Sums of squares for the gap of a qubit chain with a deformed, magnetized cluster state

On an infinite chain with the states |0⟩, |1⟩, Ω has amplitudes ⋯A(s₁)A(s₂)⋯, where
A(0) = [[0,0], [1,1]]
A(1) = [[3,−9], [0,0]]
In H = Σhᵢ, each h projects 3 adjacent sites on the kernel of their density matrix in Ω. Bound the bulk gap Δ.

All bounds are rounded outwards (lower ones down, upper ones up). The percentage width comes from the printed bounds, as does the percentage after “at least”, which is rounded down.

The entries of A(s₁)A(s₂)A(s₃) give the 3-site states that occur in Ω:
(1,1): −9|100⟩ − 27|101⟩ − 27|110⟩ + 27|111⟩
(1,2): −9|100⟩ + 81|101⟩ − 27|110⟩ − 81|111⟩
(2,1): |000⟩ + 3|001⟩ − 9|010⟩ + 9|011⟩
(2,2): |000⟩ − 9|001⟩ − 9|010⟩ − 27|011⟩
They span 4 of 8 dimensions. Products of length 2 span all 2×2 matrices and 3 sites have exactly 4 zero-energy states. So on any longer stretch those differ only by their end indices, and Ω is the infinite chain's only one. The range of h, split into the parts P that it does not mix, is the orthogonal complement, spanned by these orthogonal vectors (squared norms in brackets):
P₁: φ₁ = 9|000⟩ + |010⟩ (82)
P₂: φ₂ = 3|001⟩ − |011⟩ (10)
P₃: φ₃ = 3|100⟩ − |110⟩ (10)
P₄: φ₄ = |101⟩ + |111⟩ (2)

The transfer map E(X) = ΣA(s)XA(s)ᵀ is [[9,−27,−27,81], [0,0,0,0], [0,0,0,0], [1,1,1,1]] on X₁₁,X₁₂,X₂₁,X₂₂. From x²(x² − 10x − 72) = 0 its top eigenvalue is λ = 5 + √97, with left eigenvector L = [[1,−1.424], [−1.424,5.849]] and right R = diag(1, 0.07221). The next in modulus is −4.85, so the correlation length is 0.894.

Upper bound. Superpose, with phases zˣ = e^(ikx), the states in which site x has B in place of A, where B(0) = 2e₂₁ + 2e₂₂, B(1) = −e₂₂ in matrix units eᵢⱼ. A term of H feels only the copies with B under it, and each φ contributes (from unrounded λ, L and R, here and below):
φ | N = ⟨φ|BAA + zABA + z²AAB⟩ | tr(N†LNR)/‖φ‖²
φ₁ | 17ze₂₁ + 17ze₂₂ | 22.1021
φ₂ | 18ze₂₁ + (−54z−12z²)e₂₂ | 318.738 + 54.7346 cos k
φ₃ | −63ze₁₁ − 63ze₁₂ − 3e₂₁ − 3e₂₂ | 431.203 − 57.7313 cos k
φ₄ | −54ze₁₁ + (162z+36z²)e₁₂ − 3e₂₁ + 9e₂₂ | 2495.73 + 40.3972 cos k − 33.3251 cos 2k
The sum 3267.77 + 37.4005 cos k − 33.3251 cos 2k, over λ³tr(LR) = 4656.73, is the energy per site: 0.6865 at k = π. Less their component 0.550 along Ω, copies 0,1,2,3 sites apart overlap by 0.905, −0.286, 0.0890, −0.0291, and the Fourier sum of all overlaps is the squared norm per site, 1.742. So Δ ≤ 0.395. The single mode Σₓe^(ikx)(Oₓ − ⟨O⟩)Ω with O = |0⟩⟨0| and k = π gives 0.399. Optimizing B on 1, 2, 3, 4, 5, 6 sites (4, 8, 16, 32, 64, 128 parameters, 0.1 s) gives Δ ≤ 0.392209, 0.392168, 0.392167, 0.392167, 0.392167, 0.392167 at k = π.

A short certificate, checked exactly, is M = 0.5{h₁,h₂} + 0.5{h₂,h₃} + {h₁,h₃} + ΣᵢΣ_P aᵢ(P) Pᵢ ≥ 0, where h = ΣP:
P | a₁, a₂, a₃ | 1 − Σa
P₁ | 0, 0.6, 0.04 | 0.36
P₂ | 0.07, 0.4, 0.17 | 0.36
P₃ | 0.2, 0.35, 0.09 | 0.36
P₄ | 0.15, 0.3, 0.19 | 0.36
The anticommutators have total weight 1 at each distance up to 2, as in H², and farther terms commute and have products ≥ 0. So the translates of M add up to at most H² − 0.36H, and Δ ≥ 0.36.

Lower bounds. Let εₘ be the least nonzero level of m consecutive terms with open ends. Terms more than 2 apart commute, so their products are ≥ 0, and ‖h‖ ≤ 1. Squaring the block and adding its translates, as Knabe did, then gives Δ ≥ (mεₘ − 2²)/(m − 2), which no length below makes positive. More flexibly, a semidefinite program makes Σᵢⱼhᵢhⱼ/(m − |i − j|) − γΣhᵢ/m + Y⊗1 − 1⊗Y ≥ 0 on the block, where Y acts on the excited states of m − 1 terms, within each class of strings that they connect. Over all translates Y cancels and only distant products are missing, so H² ≥ γH and Δ ≥ γ.
m | largest matrix | εₘ ≥ | unknowns in Y | γ | seconds
3 | 8 | 0.5183 | 24 | 0.381 | 0.03
4 | 16 | 0.4768 | 112 | 0.39206 | 0.04
5 | 32 | 0.4536 | 480 | 0.392145 | 0.2
6 | 64 | 0.4386 | 1984 | 0.392161 | 2
7 | 128 | 0.4286 | – | not run | 0.04
8 | 256 | 0.4214 | – | not run | 0.1

What mattered at m = 6. Each version of that inequality is limited by a worst block state (uncertified), whose products at distance 0, 1, … add up to about the best γ, in units of its energy. With Y = 0 it has 7, 18, 25, 25, 18, 7% of its energy on successive terms, whereas Y forces equal shares.
version | % of its energy in the leading parts of h | products by distance | γ
Y = 0 | P₄: 77, P₂: 11, P₃: 11, P₁: 1 | 1.000, −0.689, 0.020, 0.0001, ≈0, ≈0 | 0.331
no products beyond distance 2 | P₄: 77, P₂: 11, P₃: 11, P₁: 1 | 1.000, −0.626, 0.018 | 0.39205
full | P₄: 77, P₂: 11, P₃: 11, P₁: 1 | 1.000, −0.626, 0.018, 0.0001, ≈0, ≈0 | 0.392161
The best trial state puts 1, 11, 11, 77% of its energy in P₁, P₂, P₃, P₄.

So 0.392161 ≤ Δ ≤ 0.392167, a width of 0.0015% of the upper bound. The level ε₈ exceeds Δ by at least 7.4%. A ring of 14 sites has gap 0.392166 (uncertified).